Frustrating spins 1 on a butterfly with four outer sites

All 8 sites have spin s = 1. H = Σ J Sᵢ·Sⱼ over 13 bonds:
J = 1 on 1–3, 1–4, 2–3, 2–4, 3–5, 3–7, 4–6, 4–8
J = x on 1–2, 1–5, 1–6, 2–7, 2–8
As x rises from 0, bound the first point x* at which the ground state's total spin changes.

Bounds are rounded outwards (lower ones down, upper ones up), and the intercepts and slopes of the states' lines are rounded up. Percentages come from the printed bounds.

Write H = A + xB. For x ≤ 0, Lieb–Mattis applies to the sublattices {1,2,5,6,7,8} and {3,4}, of spins 6×1 = 6 and 2×1 = 2, so S = 4. Let E be the lowest energy with S = 4, and F that of the other 8 sectors. Certified diagonalization (<0.1 s) gives, at x = 0:
S | multiplets | energy ≥ | slope ⟨B⟩ ≤
0 | 91 | −7.331 | 0.314
1 | 232 | −8.108 | 1.588
2 | 280 | −8.763 | 2.700
3 | 238 | −9.354 | 3.778
4 | 154 | −9.899 | 4.845
5 | 76 | −6.452 | 4.816
6 | 28 | −2.377 | 4.794
7 | 7 | 2.438 | 4.834
The one sector left out has energy ≥ 7.999.

Split B into solvable pieces, with S(…) summing spins:
  0.5 S₁·S(2,5,6) ≥ −0.5×1×(3 + 1) = −2; likewise S₂·S(1,7,8)
  0.5 S₁·S(5,6) ≥ −0.5×1×(2 + 1) = −1.5; likewise S₂·S(7,8)
Pairs in several pieces get their full J: 2×0.5 = 1 on 1–2, 1–5 (and pairs equivalent by symmetry). So B ≥ −2×2 − 2×1.5 = −7. By Weyl, F ≥ −9.354 − 7x while E's state at x = 0 gives E ≤ −9.898 + 4.845x, so x* ≥ 0.544/11.845 ≥ 0.0459.

E and F are concave, so they lie above their chords and below their states' lines ⟨A⟩ + x⟨B⟩. The spin holds while one of E's lines is under F's chords, and has changed once one of F's lines is under E's chords. A coarse scan first finds the spin changed at x = 0.5, so start there.
x = 0.5: E ≥ −7.498 with line −9.867 + 4.742x, and F ≥ −7.975 (S = 2) with line −6.765 − 2.417x.
  −9.898 + 4.845x minus F's chord is −0.544 at 0 and 0.4995 at 0.5, so x* ≥ 0.5×0.544/1.0435 ≥ 0.26.
  −6.765 − 2.417x minus E's chord is 3.134 at 0 and −0.4755 at 0.5, so x* ≤ 0.5×3.134/3.6095 ≤ 0.44.
x = 0.3: E ≥ −8.452 with line −9.89 + 4.798x, and F ≥ −8.228 (S = 3) with line −9.345 + 3.727x.
  [0, 0.3] is safe: at worst, at 0.3, −8.450 < −8.228.
  −9.89 + 4.798x minus F's chord is −0.2226 at 0.3 and 0.484 at 0.5, so x* ≥ 0.3 + 0.2×0.2226/0.7066 ≥ 0.363.
  −6.765 − 2.417x minus E's chord is 0.9619 at 0.3 and −0.4755 at 0.5, so x* ≤ 0.3 + 0.2×0.9619/1.4374 ≤ 0.434.
x = 0.4: E ≥ −7.974 with line −9.882 + 4.774x, and F ≥ −8.007 (S = 3) with line −8.291 + 0.714x.
  −9.882 + 4.774x minus F's chord is −0.2218 at 0.3 and 0.0346 at 0.4, so x* ≥ 0.3 + 0.1×0.2218/0.2564 ≥ 0.3865.
  −8.291 + 0.714x minus E's chord is 0.3752 at 0.3 and −0.0314 at 0.4, so x* ≤ 0.3 + 0.1×0.3752/0.4066 ≤ 0.3923.
x = 0.39: E ≥ −8.0209 with line −9.8834 + 4.7759x, and F ≥ −8.0138 (S = 3) with line −8.3033 + 0.7425x.
  [0.3, 0.39] is safe: at worst, at 0.39, −8.020 < −8.014.
  −9.8834 + 4.7759x minus F's chord is −0.006999 at 0.39 and 0.03396 at 0.4, so x* ≥ 0.39 + 0.01×0.006999/0.040959 ≥ 0.3917.
  −8.3033 + 0.7425x minus E's chord is 0.007175 at 0.39 and −0.0323 at 0.4, so x* ≤ 0.39 + 0.01×0.007175/0.039475 ≤ 0.3919.

So 0.3917 ≤ x* ≤ 0.3919. The width is 0.051% of the lower end, and Weyl's bound reached 12% of that end. To first order in x, S = 3 would cross at (−9.354 + 9.899)/(4.845 − 3.778) ≈ 0.511. Classical spins start to cant near 0.382. Further diagonalization finds a ground state with S = 3 at x = 0.393; S = 2 at x = 0.5; S = 0 at x = 1, 1.5, 2, 3, 5 and 10.